Ground-state phase diagram of the Ising model on the lattice of corner-sharing octahedra

The infinite lattice of corner-sharing octahedra consists of the integer points (x, y, z) with exactly one odd coordinate, with metric R² = x² + y² + z². Each site has a spin σ = ±1, and H = Σ J σᵢσⱼ, counting each pair once, with couplings labelled by symmetry class.

class | R² | example | pairs per site
1 | 2 | (1,0,0) to (0,1,0) | 4
2 | 4 | (0,1,0) to (2,1,0), ends share 2 class-1 neighbours | 2
4 | 8 | (−1,0,0) to (1,2,0), a site at its midpoint | 4

Bound the ground-state energy per site, E₀, for all real J₁, J₂ and J₄.

With spatial averages C = ⟨σᵢσⱼ⟩, the energy per site is E = 4J₁C₁ + 2J₂C₂ + 4J₄C₄. An inequality that holds in every state of a small cluster can be averaged over all the cluster's symmetry images. That makes it a linear constraint on these moments in any configuration, periodic or not. Below, a, b, c, … are the values on a cluster's sites, in order, and brackets give the classes of their pairs.

On the straight row a (0,−1,0), b (1,0,0), c (2,1,0) [ab, bc in class 1; ac in 4], ⟨(a−b+c)²⟩ = 3 − 4C₁ + 2C₄ ≥ 1, as the sum is odd, so L₁ = 1 − 2C₁ + C₄ ≥ 0.
On the right triangle a (1,0,0), b (0,1,0), c (2,1,0) [ab, ac in 1; bc in 2], (b+c−a)² ≥ 1 gives L₂ = 1 − 2C₁ + C₂ ≥ 0.
On the sites of L₁, (a+b+c)² ≥ 1 gives L₃ = 1 + 2C₁ + C₄ ≥ 0.
On the sites of L₂, (a+b+c)² ≥ 1 gives L₄ = 1 + 2C₁ + C₂ ≥ 0.
On (1,0,0), (0,1,0), (0,0,1) [all pairs in class 1], (a+b+c)² ≥ 1 gives L₅ = 1 + 3C₁ ≥ 0.
On a (0,0,−1), b (2,−1,0), c (1,0,0), d (0,1,0), e (2,1,0), f (0,0,1) [ac, ad, bc, cd, ce, cf, df in 1; de in 2; af, be in a further class 2′, with R² = 4; ab, ae, bf, ef in a further class 3, with R² = 6; bd in 4], ⟨(a+b+c+2d−e+f)²⟩ = 9 + 16C₁ − 4C₂ + 4C₄ ≥ 1, so L₆ = 2 + 4C₁ − C₂ + C₄ ≥ 0.
On the sites of L₆, ⟨(a−b+c+2d+e+f)²⟩ = 9 + 16C₁ + 4C₂ − 4C₄ ≥ 1, so L₇ = 2 + 4C₁ + C₂ − C₄ ≥ 0.

These, with the obvious 1 − C₂ ≥ 0 and 1 − C₄ ≥ 0, enclose a polytope with 10 vertices. As E is linear, its least value at a vertex bounds E₀ from below.

vertex | k with Lₖ = 0 | C₁ | C₂ | C₄ | E
I | 1, 2 | 1 | 1 | 1 | 4J₁ + 2J₂ + 4J₄
II | 5 | −1/3 | 1 | 1 | (6J₂ + 12J₄ − 4J₁)/3
III | 2, 4, 7 | 0 | −1 | 1 | 4J₄ − 2J₂
IV | 5, 6 | −1/3 | 1 | 1/3 | (6J₂ + 4J₄ − 4J₁)/3
V | 5, 7 | −1/3 | 1/3 | 1 | (2J₂ + 12J₄ − 4J₁)/3
VI | 3, 5, 6 | −1/3 | 1/3 | −1/3 | (2J₂ − 4J₁ − 4J₄)/3
VII | 1, 2, 3, 4 | 0 | −1 | −1 | −2J₂ − 4J₄
VIII | 4, 5, 7 | −1/3 | −1/3 | 1/3 | (4J₄ − 4J₁ − 2J₂)/3
IX | 3, 4, 5 | −1/3 | −1/3 | −1/3 | (−4J₁ − 2J₂ − 4J₄)/3
X | 1, 3, 6 | 0 | 1 | −1 | 2J₂ − 4J₄

Periodic structures realize these:
I: σ = +1 everywhere.
II: σ = +1 only where x ≡ 1 mod 2 (3-site cell).
III: σ = −1 only where x − y − z ≡ 1 mod 4 (6-site cell).
IV: σ = −1 only at (1,0,0), (0,0,1), (1,0,2), with periods (2,0,0), (0,2,0), (0,0,4) (6-site cell).
V: σ = −1 only at (0,1,0), (0,0,1), (0,1,2), with periods (2,2,0), (2,0,2), (0,2,2) (6-site cell).
VI: σ = −1 only where 2x + z ≡ 0, 3 mod 4 (6-site cell).
VII: σ = −1 only at (0,1,0), (1,2,0), (0,3,0), (0,0,1), (1,0,2), (0,0,3), with periods (2,2,2), (2,−2,2), (−2,2,2) (12-site cell).
VIII: σ = −1 only at (0,1,0), (1,2,0), (0,0,1), (1,2,2), (0,3,2), (0,0,3), with periods (2,0,2), (2,0,−2), (0,4,0) (12-site cell).
IX: σ = −1 only at (0,1,0), (1,2,0), (0,3,0), (0,0,1), (1,2,2), (0,0,3), with periods (2,0,2), (2,0,−2), (0,4,0) (12-site cell).
X: σ = −1 only at (1,0,0), (0,1,0), (2,1,0), (1,2,0), (0,0,1), (2,0,1), (0,2,1), (2,2,1), (1,0,2), (0,1,2), (2,1,2), (1,2,2), with periods (4,0,0), (0,4,0), (0,0,4) (24-site cell).

As all 10 are realized, the bound is always exact. A realized vertex is a ground state wherever no adjacent vertex (in brackets) is lower, for example:
IV: J₄ ≥ 0 (II), J₂ + 2J₄ ≤ 0 (VI), J₁ ≥ 4J₄ (X).
V: J₂ ≥ 0 (II), J₁ ≥ 2J₂ (III), J₂ + 2J₄ ≤ 0 (VIII).
VI: J₂ + 2J₄ ≥ 0 (IV), J₂ ≤ 0 (IX), J₁ + J₂ ≥ 2J₄ (X).
VII: J₁ + J₂ + 2J₄ ≥ 0 (I), J₄ ≥ 0 (III), J₂ + 2J₄ ≥ J₁ (IX), J₂ ≥ 0 (X).
VIII: J₁ + 2J₄ ≥ J₂ (III), J₂ + 2J₄ ≥ 0 (V), J₄ ≤ 0 (IX).
IX: J₂ ≥ 0 (VI), J₁ ≥ J₂ + 2J₄ (VII), J₄ ≥ 0 (VIII).
X: J₁ + 2J₄ ≥ 0 (I), 4J₄ ≥ J₁ (IV), 2J₄ ≥ J₁ + J₂ (VI), J₂ ≤ 0 (VII).

The last table starts from the box in which each moment has its own range, and admits the Lₖ by cluster size. It counts the region's vertices and those that a structure realizes. The searches whose results were kept took 0.9 s.

inequalities | vertices | realized | relative volume
none | 8 | 1 | 3.60
up to 3 sites | 8 | 6 | 1.02
up to 6 sites | 10 | 10 | 1.00